Weighted clusters for the spin-1/2 Heisenberg model in a field on the rectangular lattice, J = (0.2, 1), h = 0.5

Spins 1/2 sit on the infinite rectangular lattice (a square lattice of coupled chains). Its 2D cell has one site (A), and A(1,0) is A shifted by (1,0) cells. Each cell's two bonds form two symmetry classes:
class 1, J₁ = 0.2: A–A(1,0) (making chains)
class 2, J₂ = 1: A–A(0,1) (making chains)
H = Σ J Sᵢ·Sⱼ − h Σ Sᶻᵢ counts each bond once, with h = 0.5 and ħ = 1. Bound the ground-state energy per site, e.

Bounds are rounded outwards (lower ones down, upper ones up). Unless stated otherwise, gaps and percentages come from the printed numbers.

Let c₁, c₂ be the means of ⟨S·S⟩ over each class and m that of ⟨Sᶻ⟩ over the sites. Then e = 0.2 c₁ + c₂ − 0.5 m. Let each bond take the field (5/24)|J| from each end. One bond splits by its total Sᶻ, with levels −0.15, 0.05, 1/120, 11/120 in class 1; −0.75, 0.25, 1/24, 11/24 in class 2. Term by term, e ≥ −0.15 − 0.75 = −0.9000.

Any state bounds e from above. These repeat a unit along the given cell vectors, perhaps with commuting or disjoint gates on top, so that interval arithmetic can evaluate them on the infinite lattice.
optimized unit | repeated by | e ≤
two unentangled spins | (1,1) (1,−1) | −0.3260
two spins with 4 commuting gates exp(−iθSᶻSᶻ), one a bond, in local axes | (1,1) (1,−1) | −0.4494
one 14-site cluster | (4,−2) (1,3) | −0.4582
one 14-site cluster joined by one 4-site gate | (4,−2) (1,3) | −0.4674

For Anderson's cluster bound, spread one cell's total couplings, 0.2 for c₁, 1 for c₂ and −0.5 for m, over the matching terms in a cluster, to make an operator W. Averaged over its symmetry copies, ⟨W⟩ = e in the ground state, so e ≥ λ for its lowest eigenvalue λ. The weights can be tuned, and other terms added with weights that cancel over equivalent places, since neither changes that average. These are six of 43 clusters tried with tuned weights, each the best trade-off of bound and simplicity in its size range, except V, picked as a weaker contrast:
I, A with its four neighbours: A, A(0,1), A(0,−1), A(1,0), A(−1,0)
II, A with its four neighbours and two further sites: A, A(0,1), A(0,−1), A(1,0), A(−1,0), A(0,2), A(0,−2)
III, A with its four neighbours and four further sites: A, A(0,1), A(0,−1), A(1,0), A(−1,0), A(0,2), A(0,−2), A(0,3), A(0,−3)
IV, a class-2 bond with its six neighbours and four further sites: A, A(0,1), A(0,−1), A(0,2), A(0,−2), A(0,3), A(0,−3), A(0,4), A(1,0), A(−1,0), A(1,1), A(−1,1)
V, a square with four of its eight neighbours and four further sites: A, A(1,0), A(1,1), A(0,1), A(−1,0), A(2,0), A(−1,1), A(2,1), A(−2,0), A(3,0), A(−2,1), A(3,1)
VI, a class-2 bond with its six neighbours and six further sites: A, A(0,1), A(0,−1), A(0,2), A(0,−2), A(0,3), A(0,−3), A(0,4), A(0,−4), A(0,5), A(1,0), A(−1,0), A(1,1), A(−1,1)

The table has certified lower bounds on e, with the number of free weights in brackets. The gap is from a row's best bound to the best trial state's energy, relative to that energy's magnitude, 0.4674.
cluster | sites | bonds by class | equal weights | tuned weights | added pair terms | added three-site terms | gap | seconds
I | 5 | 2+2 | −0.6742 | −0.5411 (2) | none free | none free | 16% | 0.2
II | 7 | 2+4 | −0.5855 | −0.5161 (4) | −0.5154 (8) | −0.5122 (16) | 9.6% | 0.9
III | 9 | 2+6 | −0.5978 | −0.5034 (6) | −0.4990 (18) | −0.4983 (58) | 6.6% | 3
IV | 12 | 4+9 | −0.5604 | −0.4972 (8) | −0.4945 (34) | −0.4914 (165)* | 5.1% | 53
V | 12 | 10+6 | −0.7548 | −0.7540 (6) | −0.7540 (26) | −0.7540 (142) | 61% | 10
VI | 14 | 4+11 | −0.5483 | −0.4954 (10) | −0.4931 (52) | not run | 5.5% | 38
A * marks a search that stopped early. On IV, tuned weights close 68% of the gap from −0.5604, added pair terms 2.9% and added three-site terms 3.3%. The 9 sites of III beat the 12 of V by 0.2557.

Number the sites of IV from 1 to 12. Each row's terms share its weight evenly.
for | terms | equal weight | mean in a ground state of that W | tuned weight
c₁ | 1–9, 1–10, 2–11, 2–12 | 0.2 | −0.210 | 0.2
c₂ | 1–2 | 1/9 | −0.511 | 0.302
c₂ | 1–3, 2–4 | 2/9 | −0.255 | 0.437
c₂ | 3–5, 4–6 | 2/9 | −0.463 | 0.193
c₂ | 5–7, 6–8 | 2/9 | −0.495 | 0.058
c₂ | 9–11, 10–12 | 2/9 | −0.677 | 0.01
m | 1, 2 | −1/12 | 0.026 | −0.272
m | 3, 4 | −1/12 | 0.249 | −0.142
m | 5, 6 | −1/12 | −0.116 | −0.055
m | 7, 8 | −1/12 | 0.302 | −0.008
m | 9, 10, 11, 12 | −1/6 | 0.019 | −0.023
Equal weights let c₂ be −0.677 on 9–11 but −0.255 on the equivalent 1–3. Tuning gives these two terms the weights 0.0050 and 0.22, and both means become −0.427 in a mixture of the tuned W's lowest states. For total Sᶻ = −2, −1, 0, 1, 2, W's lowest levels are −0.4736, −0.4888, −0.4973, −0.4971, −0.4908, and no other sector goes below the least of them. With these rounded weights, interval Cholesky factorization proves W ≥ −0.4973, so e ≥ −0.4973. The table's −0.4972 comes from a separate certificate, with the weights tuned to seven decimals.

That optimum still tells apart operators that the lattice makes equivalent. Added terms equalize the sets (a), (b) and (c) in turn, each the best of up to four tried, using seven of the 26 further free weights.
set | added terms | mean just before its turn | weight
(a) | SˣSˣ + SʸSʸ on 5–11, 5–12, 6–9, 6–10 | 0.158 | −0.041
(a) | SˣSˣ + SʸSʸ on 7–9, 7–10, 8–11, 8–12 | 0.215 | 0.041
(b) | Sᶻ₁Sᶻ₂ | −0.131 | −0.005
(b) | Sᶻ₂Sᶻ₄, Sᶻ₁Sᶻ₃ | −0.130 | −0.1
(b) | Sᶻ₄Sᶻ₆, Sᶻ₃Sᶻ₅ | −0.128 | 0.033
(b) | Sᶻ₆Sᶻ₈, Sᶻ₅Sᶻ₇ | −0.124 | 0.038
(b) | Sᶻ₉Sᶻ₁₁, Sᶻ₁₀Sᶻ₁₂ | −0.111 | 0.034
(c) | SˣSˣ + SʸSʸ on 1–6, 2–5 | −0.124 | 0.004
(c) | SˣSˣ + SʸSʸ on 1–7, 2–8 | −0.115 | 0.036
(c) | SˣSˣ + SʸSʸ on 3–4 | −0.139 | −0.04
The eleven earlier weights are now 0.2, 0.318, 0.472, 0.167, 0.046, −0.003, −0.253, −0.125, −0.065, −0.019, −0.038. With this rounding, W ≥ −0.4951, so e ≥ −0.4951, a gain of 0.0022. With unrounded weights, the three steps bring 58%, 21% and 21% of the gain. The table's −0.4945 comes from a separate certificate, with all 34 free weights tuned to seven decimals.

The best lower bound is the table's entry for IV with added three-site terms, whose certificate isn't printed. So −0.4914 ≤ e ≤ −0.4674, which is 0.1414 to 0.1654 below the unentangled state's −0.3260. Diagonalizing 16 sites with periods (4,0) (0,4) gives an uncertified −0.5077, which the lower bound rules out for the infinite lattice.
uncertified mean | optimum of cluster IV | best trial state | difference × coefficient in e
c₁ | −0.1946 | −0.0937 | 0.0202
c₂ | −0.4274 | −0.4185 | 0.0089
m | 0.0500 | 0.0604 | −0.0052
The last column adds up to 0.0239, which differs from cluster IV's gap of 0.0240 owing to rounding.

Retuning cluster IV, without added terms, at other values of h gives these bounds, beside its uncertified means:
h | e ≥ | c₁ | c₂ | m
0.1 | −0.4855 | −0.22 | −0.44 | 0.01
0.3 | −0.4888 | −0.22 | −0.44 | 0.03
0.7 | −0.5113 | −0.21 | −0.41 | 0.08
0.9 | −0.5295 | −0.20 | −0.40 | 0.10
1.3 | −0.5847 | −0.18 | −0.33 | 0.17
Used as a trial state at another h, the original ground state has energy e + (−m)(h − 0.5), which can't be below that row's bound. Since e ≤ −0.4674, h = 1.3 gives m ≤ (−0.5847 + 0.4674)/(−0.8) ≤ 0.147 and h = 0.1 gives m ≥ (−0.4855 + 0.4674)/0.4 ≥ −0.046.